Density-matrix bounds for NPS as the P–S bond stretches, (10e, 9o)

The model geometry is linear, with these bond lengths in Å: P–N 1.50; P–S 1.89. From there P–S is set to r = 1.6, 1.89, 2.3, 2.7, 3.2, 3.8 and 4.7 Å, the pieces moving rigidly. At each point H is the Coulomb Hamiltonian of 10 electrons in the 9 natural orbitals of a ¹A₁ CASSCF/cc-pVDZ solution, with 14 inner orbitals (8 a₁, 3 b₁, 3 b₂) kept full. This finite model is defined by its integrals in double precision, and its lower bounds say nothing about the continuum.

Orbitals at 1.89 Å (C2v labels; main atomic weights; outer means beyond the valence shells):
1 (a₁): σ(P–S); S 3p 45%, P 3s 38%
2 (a₁): mainly s (σ); N 2s 78%, P 3p 18%
3 (a₁): σ(P–N); N 2p 63%, P 3s 14%
4 (b₁), 5 (b₂): π(P–N); N 2p 62%, P 3p 31%
6 (b₁), 7 (b₂): π*(P–N, P–S); P 3p 47%, N 2p 37%
8 (a₁): σ*(P–N, P–S); N 2p 32%, P 3s 31%, non-valence 13%
9 (a₁): partly outer N sσ

E(r) is H's lowest singlet eigenvalue, in millihartree (mEh) from −792.623 hartree. The correlation energy will mean its depth below the restricted Hartree–Fock solution of H that is reached from Φ, the closed-shell determinant of these orbitals with most weight in that state. How do the lower bounds hold up along this path, and do MP2 or coupled cluster fall below them?

Energy bounds are rounded outwards (lower ones down, upper ones up), and MP2, CCSD and CCSD(T) energies towards E. The bounds' gaps, and the percentages that follow, come from the printed numbers.

⟨H⟩ is linear in the one- and two-electron density matrices (the moments), so its minimum under conditions that every state obeys is a lower bound, here certified in interval arithmetic. The minimizing moments are called the optimum. With annihilators a, occupations n = a†a and their total N, ⟨B†B⟩ ≥ 0 for any linear combination B of monomials aa (D), a†a† (Q) or a†a (G). For aaa (T1) or a†aa (T2), the three-electron terms cancel in ⟨B†B + BB†⟩ ≥ 0. The moments are spin-invariant, and obey the sum rules ⟨X(N − 10)⟩ = ⟨XS_z⟩ = 0 for X = 1 or a†a.

Full CI gives the trial state Ψ (¹A₁), which is numerically exact, so the gaps below are the lower bounds' own slack.
r | natural occupations | weight of Φ | correlation energy | E ≤
1.6 Å | 2.00 1.98 1.96 1.94 1.94 0.06 0.06 0.04 0.01 | 0.91 | 155 | −65.568
1.89 Å | 2.00 1.98 1.95 1.93 1.93 0.07 0.07 0.05 0.01 | 0.91 | 163 | −163.360
2.3 Å | 2.00 1.98 1.96 1.92 1.92 0.08 0.08 0.04 0.01 | 0.90 | 169 | −131.006
2.7 Å | 2.00 1.98 1.97 1.92 1.92 0.09 0.09 0.04 0.01 | 0.90 | 167 | −104.371
3.2 Å | 1.99 1.98 1.97 1.92 1.92 0.09 0.09 0.03 0.01 | 0.90 | 166 | −94.616
3.8 Å | 1.99 1.98 1.97 1.92 1.92 0.09 0.09 0.03 0.01 | 0.90 | 164 | −92.156
4.7 Å | 1.99 1.98 1.97 1.92 1.92 0.09 0.09 0.03 0.01 | 0.90 | 164 | −91.962

Lower bounds, with each gap as a share of the correlation energy:
r | DQ | DQG | DQG+T1 | DQG+T1+T2
1.6 Å | −1062 (643%) | −79.23 (8.8%) | −73.46 (5.1%) | −66.568 (0.65%)
1.89 Å | −1223 (650%) | −179.39 (9.8%) | −172.55 (5.6%) | −164.537 (0.72%)
2.3 Å | −1247 (660%) | −150.26 (11%) | −141.64 (6.3%) | −132.373 (0.81%)
2.7 Å | −1181 (645%) | −122.79 (11%) | −114.86 (6.3%) | −105.714 (0.80%)
3.2 Å | −1146 (633%) | −112.38 (11%) | −104.99 (6.2%) | −95.933 (0.79%)
3.8 Å | −1131 (633%) | −109.69 (11%) | −102.49 (6.3%) | −93.459 (0.79%)
4.7 Å | −1126 (631%) | −109.42 (11%) | −102.26 (6.3%) | −93.256 (0.79%)
mean seconds | 0.2 | 0.4 | 0.8 | 5.9

Next is the DQG optimum, uncertified. An eigenvalue is the least value of a condition's mean square over B with coefficients of norm 1 (– if above −10⁻⁵).
r | DQG gap | largest difference from Ψ's occupations | T1 eigenvalue | T2 eigenvalue | gap closed by T1
1.6 Å | 13.662 | 0.0084 | −0.0071 | −0.010 | 42%
1.89 Å | 16.03 | 0.011 | −0.0075 | −0.011 | 43%
2.3 Å | 19.254 | 0.015 | −0.0094 | −0.014 | 45%
2.7 Å | 18.419 | 0.015 | −0.0096 | −0.013 | 43%
3.2 Å | 17.764 | 0.016 | −0.0094 | −0.013 | 42%
3.8 Å | 17.534 | 0.016 | −0.0094 | −0.013 | 41%
4.7 Å | 17.458 | 0.016 | −0.0094 | −0.013 | 41%

At 1.89 Å, Ψ has the leading weights |222220000⟩ 0.905, |222111100⟩ 0.017, |222022000⟩ 0.014 (digits are occupations of that point's natural orbitals, in order). The DQG optimum violates T2, for example on orbitals 2 [mainly s (σ)], 4 [π(P–N)], 6 [π*(P–N, P–S)] and 9 [partly outer N sσ]. Take B₁ = a†₂↓a₉↑a₄↑ and B₂ = a†₂↓a₆↑a₂↑ (braces are anticommutators).
rounded mean of | Ψ | DQG
{B₁†, B₁} = (1−n₂↓)n₄↑n₉↑ + n₂↓(1−n₄↑)(1−n₉↑) = n₂↓ − n₂↓n₄↑ − n₂↓n₉↑ + n₄↑n₉↑ | 0.0330 | 0.0371
{B₂†, B₂} = n₂↑(1−n₂↓)n₆↑ + (1−n₂↑)n₂↓(1−n₆↑) | 0.0055 | 0.0029
{B₁†, B₂} = [(1−n₂↓) + n₂↓]a†₄↑a†₉↑a₆↑a₂↑ = a†₄↑a†₉↑a₆↑a₂↑ | 0.0098 | 0.0120
In the last column the cross term's size exceeds the Cauchy–Schwarz limit √(0.0371×0.0029) = 0.0104. For B = B₁ − 3B₂, ⟨B†B + BB†⟩ = 0.0371 + 9×0.0029 − 6×0.0120 = −0.0088, against 0.0237 in Ψ. Alone, this 2×2 block gives E ≥ −179.37, closing 0.1% of the gap.

That optimum also violates T1, for example on orbitals 2 [mainly s (σ)], 4 [π(P–N)], 6 [π*(P–N, P–S)] and 9 [partly outer N sσ]. Take B₁ = a₉↑a₄↑a₂↓ and B₂ = a₆↑a₄↓a₄↑.
rounded mean of | Ψ | DQG
{B₁†, B₁} = n₂↓n₄↑n₉↑ + (1−n₂↓)(1−n₄↑)(1−n₉↑) = 1 − n₂↓ − n₄↑ − n₉↑ + n₂↓n₄↑ + n₂↓n₉↑ + n₄↑n₉↑ | 0.0049 | 0.0048
{B₂†, B₂} = n₄↑n₄↓n₆↑ + (1−n₄↑)(1−n₄↓)(1−n₆↑) | 0.0031 | 0.0007
{B₁†, B₂} = −[n₄↑ + (1−n₄↑)]a†₂↓a†₉↑a₆↑a₄↓ = −a†₂↓a†₉↑a₆↑a₄↓ | −0.0013 | −0.0027
In the last column the cross term's size exceeds the Cauchy–Schwarz limit √(0.0048×0.0007) = 0.0018. For B = B₁ + 2B₂, ⟨B†B + BB†⟩ = 0.0048 + 4×0.0007 − 4×0.0027 = −0.0032, against 0.0121 in Ψ. Alone, this 2×2 block gains next to nothing.

At 2.3 Å, where the DQG gap is largest in mEh, Ψ has the leading weights |222220000⟩ 0.897, |222111100⟩ 0.019, |222022000⟩ 0.017. The DQG optimum violates T2, for example on orbitals 2, 3 [σ(P–N)], 8 [σ*(P–N)] and 9 [partly outer N sσ]. Take B₁ = a†₉↓a₈↑a₂↑ and B₂ = a†₂↓a₃↑a₂↑.
rounded mean of | Ψ | DQG
{B₁†, B₁} = n₂↑n₈↑(1−n₉↓) + (1−n₂↑)(1−n₈↑)n₉↓ = n₉↓ + n₂↑n₈↑ − n₂↑n₉↓ − n₈↑n₉↓ | 0.0207 | 0.0228
{B₂†, B₂} = n₂↑(1−n₂↓)n₃↑ + (1−n₂↑)n₂↓(1−n₃↑) | 0.0040 | 0.0005
{B₁†, B₂} = [n₂↑ + (1−n₂↑)]a†₂↓a†₈↑a₉↓a₃↑ = a†₂↓a†₈↑a₉↓a₃↑ | −0.0059 | −0.0070
In the last column the cross term's size exceeds the Cauchy–Schwarz limit √(0.0228×0.0005) = 0.0034. For B = B₁ + 3B₂, ⟨B†B + BB†⟩ = 0.0228 + 9×0.0005 − 6×0.0070 = −0.0147, against 0.0213 in Ψ. Alone, this 2×2 block gives E ≥ −150.04, closing 1.1% of the gap.

That optimum also violates T1, for example on orbitals 1 [σ(P–N, P–S)], 2 [σ(P–N)] and 9 [partly outer N sσ]. Take B₁ = a₉↓a₂↑a₁↑ and B₂ = a₉↑a₂↑a₁↓.
rounded mean of | Ψ | DQG
{B₁†, B₁} = n₁↑n₂↑n₉↓ + (1−n₁↑)(1−n₂↑)(1−n₉↓) = 1 − n₁↑ − n₂↑ − n₉↓ + n₁↑n₂↑ + n₁↑n₉↓ + n₂↑n₉↓ | 0.0042 | 0.0019
{B₂†, B₂} = n₁↓n₂↑n₉↑ + (1−n₁↓)(1−n₂↑)(1−n₉↑) | 0.0015 | −0.0003
{B₁†, B₂} = [n₂↑ + (1−n₂↑)]a†₁↑a†₉↓a₉↑a₁↓ = a†₁↑a†₉↓a₉↑a₁↓ | 0.0001 | 0.0016
The last column's −0.0003 for B₂ is already impossible, and the cross term makes it worse. For B = B₁ − B₂, ⟨B†B + BB†⟩ = 0.0019 − 0.0003 − 2×0.0016 = −0.0016, against 0.0055 in Ψ. Alone, this 2×2 block gives E ≥ −150.22, closing 0.2% of the gap.

At 4.7 Å, Ψ has the leading weights |222220000⟩ 0.899, |222111100⟩ 0.022, |222022000⟩ 0.019. The DQG optimum violates T2, for example on orbitals 2 [mainly s (σ)], 3 [σ(P–N)], 8 [σ*(P–N)] and 9 [outer N sσ]. Take B₁ = a†₉↓a₈↑a₂↑ and B₂ = a†₂↓a₃↑a₂↑.
rounded mean of | Ψ | DQG
{B₁†, B₁} = n₂↑n₈↑(1−n₉↓) + (1−n₂↑)(1−n₈↑)n₉↓ = n₉↓ + n₂↑n₈↑ − n₂↑n₉↓ − n₈↑n₉↓ | 0.0152 | 0.0159
{B₂†, B₂} = n₂↑(1−n₂↓)n₃↑ + (1−n₂↑)n₂↓(1−n₃↑) | 0.0033 | −0.0004
{B₁†, B₂} = [n₂↑ + (1−n₂↑)]a†₂↓a†₈↑a₉↓a₃↑ = a†₂↓a†₈↑a₉↓a₃↑ | −0.0050 | −0.0059
The last column's −0.0004 for B₂ is already impossible, and the cross term makes it worse. For B = B₁ + 2B₂, ⟨B†B + BB†⟩ = 0.0159 − 4×0.0004 − 4×0.0059 = −0.0093, against 0.0084 in Ψ. Alone, this 2×2 block, the better of two tried, gives E ≥ −108.79, closing 3.6% of the gap.

MP2, CCSD (iterated from the CISD amplitudes) and CCSD(T) are floating-point values for the same H, on the restricted Hartree–Fock solution that Φ relaxes to. A value below a lower bound is marked with the first rung that shows it. Unmarked values lie above E.
r | HOMO–LUMO gap (hartree) | MP2 | CCSD | CCSD(T)
1.6 Å | 0.74 | −75.8 < DQG+T1 | −62.9 | −63.4
1.89 Å | 0.70 | −176.3 < DQG+T1 | −160.1 | −160.9
2.3 Å | 0.66 | −144.4 < DQG+T1 | −127.1 | −128.3
2.7 Å | 0.64 | −116.7 < DQG+T1 | −100.4 | −101.6
3.2 Å | 0.63 | −105.7 < DQG+T1 | −90.6 | −92.0
3.8 Å | 0.63 | −102.7 < DQG+T1 | −88.1 | −89.6
4.7 Å | 0.63 | −102.3 < DQG+T1 | −87.9 | −89.4
MP2 is below this H's exact energy at 1.6 Å, 1.89 Å, 2.3 Å, 2.7 Å, 3.2 Å, 3.8 Å and 4.7 Å, at 2.3 Å by at least −132.373 − (−144.4) = 12.027 mEh (7.1% of the correlation energy).

One point's lower bound and another's upper bound enclose E(4.7 Å) − E(1.89 Å), which the trial energies put at 71.398.
conditions | at least | at most | width over that
DQG | −109.42 − (−163.360) = 53.94 | −91.962 − (−179.39) = 87.428 | 47%
DQG+T1 | −102.26 − (−163.360) = 61.1 | −91.962 − (−172.55) = 80.588 | 27%
DQG+T1+T2 | −93.256 − (−163.360) = 70.104 | −91.962 − (−164.537) = 72.575 | 3.5%
DQG proves that 1.89 Å is the lowest of these points in this orbital space, whereas DQ cannot rule out 1.6 Å, 2.3 Å, 2.7 Å, 3.2 Å, 3.8 Å or 4.7 Å.